16 spin-polarized electrons on Haldane's sphere at 2l = 23 with Coulomb repulsion in the n = 1 level

N = 16 spin-polarized electrons share the 24 orbitals of one Landau level on a sphere, a finite shell with l = 23/2. That is one flux quantum below the value 2l = (3/2) N of the conjugate Laughlin ν = 2/3 state. With n_m the number of pairs of angular momentum 2l − m (m odd), and Haldane's pseudopotentials V_m as coefficients,
H = 0.4664 n₁ + 0.3658 n₃ + 0.2754 n₅ + 0.2351 n₇ + 0.2113 n₉ + 0.1957 n₁₁ + 0.1848 n₁₃ + 0.1771 n₁₅ + 0.1716 n₁₇ + 0.1679 n₁₉ + 0.1657 n₂₁ + 0.1648 n₂₃.
These are the rounded values for 1/r (in units of e²/εℓ) in the n = 1 Landau level, with r the chord in magnetic lengths ℓ and radius √(21/2). There is no neutralizing background. Bound the ground-state energy E.

Bounds are rounded outwards (lower ones down, upper ones up), and the certificate's constant down. Gaps come from the printed numbers.

The 12 numbers n_m ≥ 0 sum to 120. Spread evenly over the pair states they give 33.296, the mean energy of all 735,471 states. The occupations 011111110000011111111100 of the L_z orbitals give E ≤ 32.693. An unrestricted determinant (0.3 s) gives E ≤ 32.626. The best vector in 17,575 occupation states (5 s) gives E ≤ 32.518. Gaps to the best upper bound are given as shares of the 0.778 gained below that mean.

Minimizing ⟨H⟩ over mean n_m, under conditions that every state obeys, bounds E from below. The rank-k density multipole has the square G_k = 16 + 2 Σ R_k(m) n_m ≥ 0, where the 6j symbol in R_k(m) = 24(−1)^m{23/2 23/2 23−m; 23/2 23/2 k} makes it a polynomial in x = (23 − m)(24 − m)/287.5 − 1: R₁ = x, R₂ = (1725 x² + 6 x − 575)/1144. The eight holes form h_m = n_m − (1/3) w_m ≥ 0 pairs in a channel of w_m states, so n₁ ≥ 15, n₃ ≥ 41/3, n₅ ≥ 37/3 and so on.
With G₁ alone, the minimum 28.043 has n₇ ≈ 112.90 and n₉ = 220/31, where R₁ ≈ −0.054, −0.270 and G₁ = 0. Dually, with rounded multipliers, every V_m ≥ 0.2410 + 0.1104 R₁, and Σ R_k n_m ≥ −8, so E ≥ 120·0.2410 − 8·0.1104 ≥ 28.036.
With G₁ and G₂ alone, the minimum 30.943 has n₁ ≈ 5.47, n₅ ≈ 86.06 and n₂₃ ≈ 28.47, where R₂ ≈ 0.372, −0.447, 1.000 and G₁ = G₂ = 0. Dually, again with rounded multipliers, every V_m ≥ 0.2775 + 0.2039 R₁ + 0.0911 R₂, so E ≥ 120·0.2775 − 8·0.2950 ≥ 30.940.
With G₁, …, G₃ alone, the minimum 32.018 has n₁ ≈ 17.49, n₅ ≈ 56.68, n₁₃ ≈ 17.52 and n₁₅ ≈ 28.31, where R₃ ≈ −0.026, −0.279, 0.345, 0.079 and G₁ = G₂ = G₃ = 0.
With G₁, …, G₄ alone, the minimum 32.026 has n₁ ≈ 17.92, n₅ ≈ 52.68, n₇ ≈ 5.42, n₁₃ ≈ 12.43 and n₁₅ ≈ 31.54, where R₄ ≈ −0.320, 0.234, 0.374, −0.422, −0.362 and G₁ = G₂ = G₃ = G₄ = 0.
Each row gives the bound, and the multipole that its minimum violates most, both from unrounded n_m.
conditions | E ≥ | gap | worst multipole | time
G_k, k ≤ 1 | 28.043 | 575% | G₂ = −102 | <1 ms
G_k, k ≤ 2 | 30.943 | 202% | G₇ = −98 | <1 ms
G_k, k ≤ 3 | 32.018 | 64% | G₇ = −44 | 1 ms
G_k, k ≤ 4 | 32.026 | 63% | G₇ = −38 | 2 ms
G_k, k ≤ 5 | 32.026 | 63% | G₇ = −38 | 2 ms
G_k, k ≤ 6 | 32.030 | 63% | G₇ = −55 | 2 ms
G_k, k ≤ 8 | 32.225 | 38% | G₁₃ = −30 | 3 ms
G_k, k ≤ 10 | 32.246 | 35% | G₁₂ = −18 | 4 ms
G_k, k ≤ 12 | 32.248 | 35% | G₁₃ = −23 | 7 ms
G_k, k ≤ 16 | 32.262 | 33% | G₁₈ = −4.0 | 8 ms
G_k, k ≤ 20 | 32.269 | 32% | all ≥ 0 | 10 ms
all G_k, holes | 32.346 | 22% | all ≥ 0 | 20 ms
Onsager's choice, subtracting the potential's own multipole expansion, gives 31.298 (gap 157%).

A rounded certificate for the full linear program subtracts
0.0958 G₁ + 0.045 G₂ + 0.0122 G₃ + 0.0005 G₇ + 0.0008 G₁₃ + 0.0025 G₁₄ + 0.0166 h₃ + 0.0006 h₉ + 0.0018 h₁₁ + 0.0039 h₂₁
from H, leaving the constant −2.254634 and pair energies ≥ 0.288294. So E ≥ 120·0.288294 − 2.254634 ≥ 32.340. The best trial state's excess of 0.178 over that sits, by unrounded values, in h₃ (36%), G₂ (26%), G₃ (21%) and G₁₄ (5%), with the other 12% in smaller terms. The unrounded certificate, which isn't printed, proves the stronger 32.346.

For cubic O, O†O + OO† has no three-body part, so it constrains the n_m too. Its positivity for O = a†a†a† (T1: 30 blocks up to 4×4, 80 ms) leaves the bound as it is. Adding O = a†a†a (T2: 34 blocks up to 12×12, 0.2 s) gives 32.440 (gap 10%). In all, 32.440 ≤ E ≤ 32.518, with the lower bound from the run with T2, whose own certificate isn't printed.

The mean n_m for m ≤ 19 at each optimum, and the structure factor from all the unrounded n_m (uncertified):
m | x | spread evenly | linear program | + T1, T2 | best trial
1 | 0.76 | 19.57 | 15.93 | 16.91 | 15.89
3 | 0.46 | 17.83 | 13.67 | 14.37 | 17.47
5 | 0.19 | 16.09 | 26.62 | 20.87 | 19.83
7 | −0.05 | 14.35 | 14.34 | 16.46 | 14.74
9 | −0.27 | 12.61 | 9.67 | 13.12 | 11.83
11 | −0.46 | 10.87 | 8.33 | 10.02 | 10.26
13 | −0.62 | 9.13 | 9.29 | 7.76 | 9.25
15 | −0.75 | 7.39 | 9.06 | 6.54 | 8.09
17 | −0.85 | 5.65 | 7.30 | 5.73 | 6.19
19 | −0.93 | 3.91 | 3.80 | 4.64 | 4.00
G_k/16 for k = 1, …, 12, linear program: 0, 0, 0, 0.79, 1.32, 0.01, 0, 0.37, 0.75, 0.91, 0.60, 0.28.
+ T1, T2: 0.00, 0.04, 0.14, 1.08, 0.44, 0.28, 0.22, 0.40, 0.59, 0.64, 0.53, 0.38.
Best trial: 0.003, 0.06, 0.19, 0.58, 0.82, 0.41, 0.37, 0.43, 0.50, 0.51, 0.41, 0.30.

Adding ⟨H⟩ ≤ 32.518 and extremizing each quantity proves that every ground state has 15.00 ≤ ⟨n₁⟩ ≤ 18.31, 13.66 ≤ ⟨n₃⟩ ≤ 19.91, 1.66 ≤ ⟨G₅⟩ ≤ 19.30 and G₁ ≤ 0.808. As L(L + 1) = 143.75 G₁, its angular momentum is L ≤ 10, out of a possible 64.